Bounds from the relative motion of a pair: 3 spin-polarized electrons in a 3D trap at coupling 2

In the 3D continuum and in oscillator units, 3 spin-polarized electrons have H = Σ (pᵢ² + rᵢ²)/2 + Σ 2/rᵢⱼ, with three pairs. Bound the lowest energy E.

Final and intermediate bounds are rounded outwards (lower ones down, upper ones up), with their coefficients rounded in the safe direction. Gaps come from the printed bounds.

1. Hall and Post's identity. Σ pᵢ² = ((Σ pᵢ)² + Σ (pᵢ − pⱼ)²)/3, and the same holds for positions. So H is the centre of mass, at 3/2, plus 2/3 of a sum over pairs of h = −∇² + r²/4 + 3/r. All 3 pairs are odd in r.

2. The pair. If φu > 0 and Q = r(h − ε)(φu)/φ ≥ 0, then h ≥ ε at that angular momentum, by Barta's inequality. The polynomial u is the series solution of Q = 0, cut off and rounded down.
Odd pairs are lowest at ℓ = 1.
ε = 3.92, φ = r·exp(−0.235r²): Q = −ru″ − (4 − 0.94r²)u′ + (3 − 1.57r + 0.0291r³)u.
Then u = 1 + 0.75r gives Q ≥ 0.68r − 0.473r² + 0.0291r³ + 0.0218r⁴ ≥ r(r − 2.29)²(0.1289 + 0.0218r), term by term.
Hence E ≥ 3/2 + 2·3.92 = 9.34.

3. A trial state. Fill the unit oscillator's orbitals, labelled by Cartesian quanta: (0,0,0) (1,0,0) (0,1,0) for all spins parallel. The pair distribution follows from the form factors ⟨a|e^(ik·r)|b⟩, quoted without e^(−x/2), where x = k²/2. Each mode contributes the Laguerre polynomial Lₙ(y) on the diagonal, and the squared modulus (m!/n!)y^(n−m)[Lₘ^(n−m)(y)]² between m < n quanta, with y half the square of that component of k. The squared form factors between different orbitals average to x/3 for (0,0,0)(1,0,0), (0,0,0)(0,1,0); x²/15 for (1,0,0)(0,1,0).
Averaged over directions, the square of the diagonal form factors' sum is 9 − 4x + 8x²/15.
Exchange removes the sum of all squared moduli, 3 + 8x²/15.
Halving the rest, Σ⟨e^(ik·rᵢⱼ)⟩ = (3 − 2x)e^(−x). By Fourier transformation, xʲe^(−x) adds to ⟨rˢ⟩ the Gaussian's value times (−s/2)(1 − s/2)…(j − 1 − s/2).
In Σ⟨1/rᵢⱼ⟩ the powers of x count as 1, 1/2 times √(2/π), which gives (3 − 1)·√(2/π) ≤ 1.5958.
No particle can lose a quantum, so the centre of mass is in its ground state, and the relative motion has the oscillator energy 2 + 3 = 5, half of it kinetic.

4. The upper bound. Stretching only the relative coordinates by t gives ⟨H⟩ ≤ 3/2 + 5/(2t²) + 5t²/2 + 3.1916/t. At t = 1.15, E ≤ 9.472.

Result: 9.34 ≤ E ≤ 9.472. The gap is 4.4% of the trial energy's rise above the free level, 9.472 − 13/2 = 2.972. The pair's numerical solution, which guided each ε, would raise 9.34 to 9.419 (uncertified).

Second case. 3 spin-polarized electrons have H = Σ (pᵢ² + rᵢ²)/2 + Σ 3.3/rᵢⱼ, with three pairs.

1. Hall and Post's identity. Σ pᵢ² = ((Σ pᵢ)² + Σ (pᵢ − pⱼ)²)/3, and the same holds for positions. So H is the centre of mass, at 3/2, plus 2/3 of a sum over pairs of h = −∇² + r²/4 + 4.95/r. All 3 pairs are odd in r.

2. The pair.
Odd pairs are lowest at ℓ = 1.
ε = 4.68, φ = r·exp(−0.22r²): Q = −ru″ − (4 − 0.88r²)u′ + (4.95 − 2.48r + 0.0564r³)u.
Then u = 1 + 1.2r gives Q ≥ 0.15 + 3.46r − 1.92r² + 0.0564r³ + 0.0676r⁴ ≥ r(r − 2.812)²(0.43658 + 0.0676r), term by term.
ε = 4.786, φ = r·exp(−0.245r²): Q = −ru″ − (4 − 0.98r²)u′ + (4.95 − 2.336r + 0.0099r³)u.
Then u = 1 + 1.237r + 0.3787r² gives Q ≥ 0.002 + 0.00015r + 0.19719r² − 0.13250r³ + 0.012246r⁴ + 0.0037491r⁵ ≥ r²(r − 2.513)²(0.031088 + 0.0037491r), term by term.
The first polynomial gives E ≥ 3/2 + 2·4.68 = 10.86, and the last E ≥ 3/2 + 2·4.786 = 11.072.

3. A trial state. As in the last case.

4. The upper bound. Stretching only the relative coordinates by t gives ⟨H⟩ ≤ 3/2 + 5/(2t²) + 5t²/2 + 5.2662/t. At t = 1.23, E ≤ 11.217.

Result: 11.072 ≤ E ≤ 11.217. Relative to the trial energy's rise above the free level, 11.217 − 13/2 = 4.717, the gaps are 7.6% (first polynomial) and 3.1% (last polynomial). The pair's numerical solution would raise 11.072 to 11.090 (uncertified).

Third case. 3 spin-polarized electrons have H = Σ (pᵢ² + rᵢ²)/2 + Σ 4.7/rᵢⱼ, with three pairs.

1. Hall and Post's identity. Σ pᵢ² = ((Σ pᵢ)² + Σ (pᵢ − pⱼ)²)/3, and the same holds for positions. So H is the centre of mass, at 3/2, plus 2/3 of a sum over pairs of h = −∇² + r²/4 + 7.05/r. All 3 pairs are odd in r.

2. The pair.
Odd pairs are lowest at ℓ = 1.
ε = 5.42, φ = r·exp(−0.19r²): Q = −ru″ − (4 − 0.76r²)u′ + (7.05 − 3.52r + 0.1056r³)u.
Then u = 1 + 1.7r gives Q ≥ 0.25 + 8.46r − 4.70r² + 0.105r³ + 0.179r⁴ ≥ r(r − 2.770)²(1.0966 + 0.179r), term by term.
ε = 5.57, φ = r·exp(−0.23r²): Q = −ru″ − (4 − 0.92r²)u′ + (7.05 − 3.27r + 0.0384r³)u.
Then u = 1 + 1.76r + 0.913r² gives Q ≥ 0.01 + 0.008r + 2.300r² − 1.268r³ + 0.06758r⁴ + 0.03505r⁵ ≥ r²(r − 2.9)²(0.270 + 0.03505r), term by term.
The first polynomial gives E ≥ 3/2 + 2·5.42 = 12.34, and the last E ≥ 3/2 + 2·5.57 = 12.64.

3. A trial state. As in the last case.

4. The upper bound. Stretching only the relative coordinates by t gives ⟨H⟩ ≤ 3/2 + 5/(2t²) + 5t²/2 + 7.5003/t. At t = 1.31, E ≤ 12.973.

Result: 12.64 ≤ E ≤ 12.973. Relative to the trial energy's rise above the free level, 12.973 − 13/2 = 6.473, the gaps are 9.8% (first polynomial) and 5.1% (last polynomial). The pair's numerical solution would raise 12.64 to 12.749 (uncertified).